A one-dimensional cluster A₃B₂ with contact forces

The real line holds three bosons A of mass 4 and two bosons B of mass 1. H = Σpᵢ²/2mᵢ + Σgᵢⱼδ(xᵢ − xⱼ) over ten pairs (ħ = 1), where g(AA) = −4, g(AB) = −2 and g(BB) = 1. Is A₃B₂ stable, and where is the bottom E of its spectrum?

Decimal bounds, including those on the margin of stability, are rounded outwards (lower ones down, upper ones up). Percentages come from the printed bounds.

A pair of reduced mass μ has the cusp exp(−κ|x|), with κ = −μg: κ(AA) = 4 × 2 = 8, κ(AB) = 2 × 4/5 = 8/5 and κ(BB) = −1 × 1/2 = −1/2. So A₂ is bound at −½ × 8 × 4 = −16 and AB is bound at −½ × 8/5 × 2 = −8/5.

Hall–Post: the internal kinetic energy is the sum of the pairs' relative ones with weights (mᵢ + mⱼ)/14, and each weight divides that pair's energy. Dropping the BB repulsion leaves E ≥ −3 × 16/(4/7) − 6 × (8/5)/(5/14) = −2772/25 = −110.8800.

Barta: E is at least the least Hψ/ψ of any positive ψ. The product ψ of the ten cusps cancels every δ, and decays in each gap at the rate a = Σκ of the pairs spanning it. With vᵢ = −∂ᵢ ln ψ/mᵢ, the six orderings up to reflection have
ordering | a | v | Hψ/ψ = −Σ½mv² | probability, rounded to sum to 1
AAABB | 96/5, 112/5, 48/5, 43/10 | −24/5, −4/5, 16/5, 53/10, 43/10 | −1152/25 − 32/25 − 512/25 − 2809/200 − 1849/200 = −9113/100 | 0.3008
AABAB | 96/5, 112/5, 203/10, 43/10 | −24/5, −4/5, 21/10, 4, 43/10 | −1152/25 − 32/25 − 441/200 − 32 − 1849/200 = −9081/100 | 0.1423
AABBA | 96/5, 112/5, 203/10, 96/5 | −24/5, −4/5, 21/10, 11/10, 24/5 | −1152/25 − 32/25 − 441/200 − 121/200 − 1152/25 = −385/4 | 0.0318
ABAAB | 96/5, 203/10, 203/10, 43/10 | −24/5, −11/10, 0, 4, 43/10 | −1152/25 − 121/200 − 32 − 1849/200 = −8793/100 | 0.1570
ABABA | 96/5, 203/10, 203/10, 96/5 | −24/5, −11/10, 0, 11/10, 24/5 | −1152/25 − 121/200 − 121/200 − 1152/25 = −9337/100 | 0.0176
BAAAB | 43/10, 203/10, 203/10, 43/10 | −43/10, −4, 0, 4, 43/10 | −1849/200 − 32 − 32 − 1849/200 = −8249/100 | 0.3505
The least value, in AABBA, proves E ≥ −385/4 = −96.2500. The probabilities go as 1/Πa, halved for ABABA and BAAAB with no separate mirror image, and averaging with their unrounded values gives E ≤ −87.7565.

The v need not be a gradient. Squaring ∂ᵢ + mᵢvᵢ proves E ≥ −max Σ½mv² whenever the separation speeds of two neighbours, before and after their exchange, add up to at least −2g: 8 for AA, 4 for AB and −2 for BB. The optimum rounds to this, with v reversed and negated in mirror images.
ordering | v | Σ½mv²
AAABB | −4.75, −0.75, 3.25, 5.01, 4.01 | 87.9651
AABAB | −4.73, −0.73, 1.68, 3.92, 4.47 | 87.94605
AABBA | −4.66, −0.66, 2.07, 1.07, 4.52 | 87.8781
ABAAB | −4.71, −1.61, −0.02, 3.98, 4.6 | 87.92585
ABABA | −4.65, −1.27, 0, 1.27, 4.65 | 88.1029
BAAAB | −4.9, −4, 0, 4, 4.9 | 88.01
In AAABB, for instance, AA has 2 × 4 = 8, AB has 1.76 + 2.24 = 4 with AABAB and BB has 2 × (−1) = −2. Hence E ≥ −88.1029.

For an upper bound, let the rate in a gap depend freely on the two groups that it separates: a = 19 for A–A₂B₂, 4.6 for B–A₃B, 22.2 for A₂–AB₂, 20.5 for AB–A₂B and 9.5 for B₂–A₃.
ordering | probability | v | Σ½mv² | contacts Σga
AAABB | 0.3150 | −4.75, −0.8, 3.175, 4.9, 4.6 | 89.15 | −76 − 88.8 − 19 + 4.6 = −179.2
AABAB | 0.1460 | −4.75, −0.8, 1.7, 3.975, 4.6 | 90.03 | −76 − 44.4 − 41 − 9.2 = −170.6
AABBA | 0.0353 | −4.75, −0.8, 1.7, 1.5, 4.75 | 94.10 | −76 − 44.4 + 20.5 − 38 = −137.9
ABAAB | 0.1581 | −4.75, −1.5, 0, 3.975, 4.6 | 88.43 | −38 − 41 − 82 − 9.2 = −170.2
ABABA | 0.0191 | −4.75, −1.5, 0, 1.5, 4.75 | 92.50 | −38 − 41 − 41 − 38 = −158
BAAAB | 0.3265 | −4.6, −3.975, 0, 3.975, 4.6 | 84.36 | −9.2 − 82 − 82 − 9.2 = −182.4
The unrounded entries give E ≤ −87.8598, and sums of 3, 8 and 24 such functions, with identical particles told apart and then symmetrized, give −87.8722, −87.8984 and −87.9046 (3.5 s).

Against E ≤ −87.9046, relative gaps are 26% for Hall–Post, 9.5% for Barta and 0.074% for the unrounded v, whose bound is −87.9693 (20 ms). Dropping the BB repulsion lowers that to −90.170. Uncertified, the optimum's multipliers (and the trial state) give probability 0.332 (0.322) to AAABB, 0.305 (0.318) to BAAAB and 0.158 (0.159) to ABAAB, the trial state's three likeliest orderings, while ⟨δ⟩ is 11.03 (11.03) for AA, 3.80 (3.80) for AB and 2.03 (2.10) for BB.

The same bound on the fragments gives thresholds of at least −77.0373 for B + A₃B, −64 for B₂ + A₃, at least −26.5389 for A + A₂B₂, at least −23.5461 for AB + A₂B and at least −18.6142 for A₂ + AB₂. So A₃B₂ is stable, by at least 10.8673, or about 12% of |E|.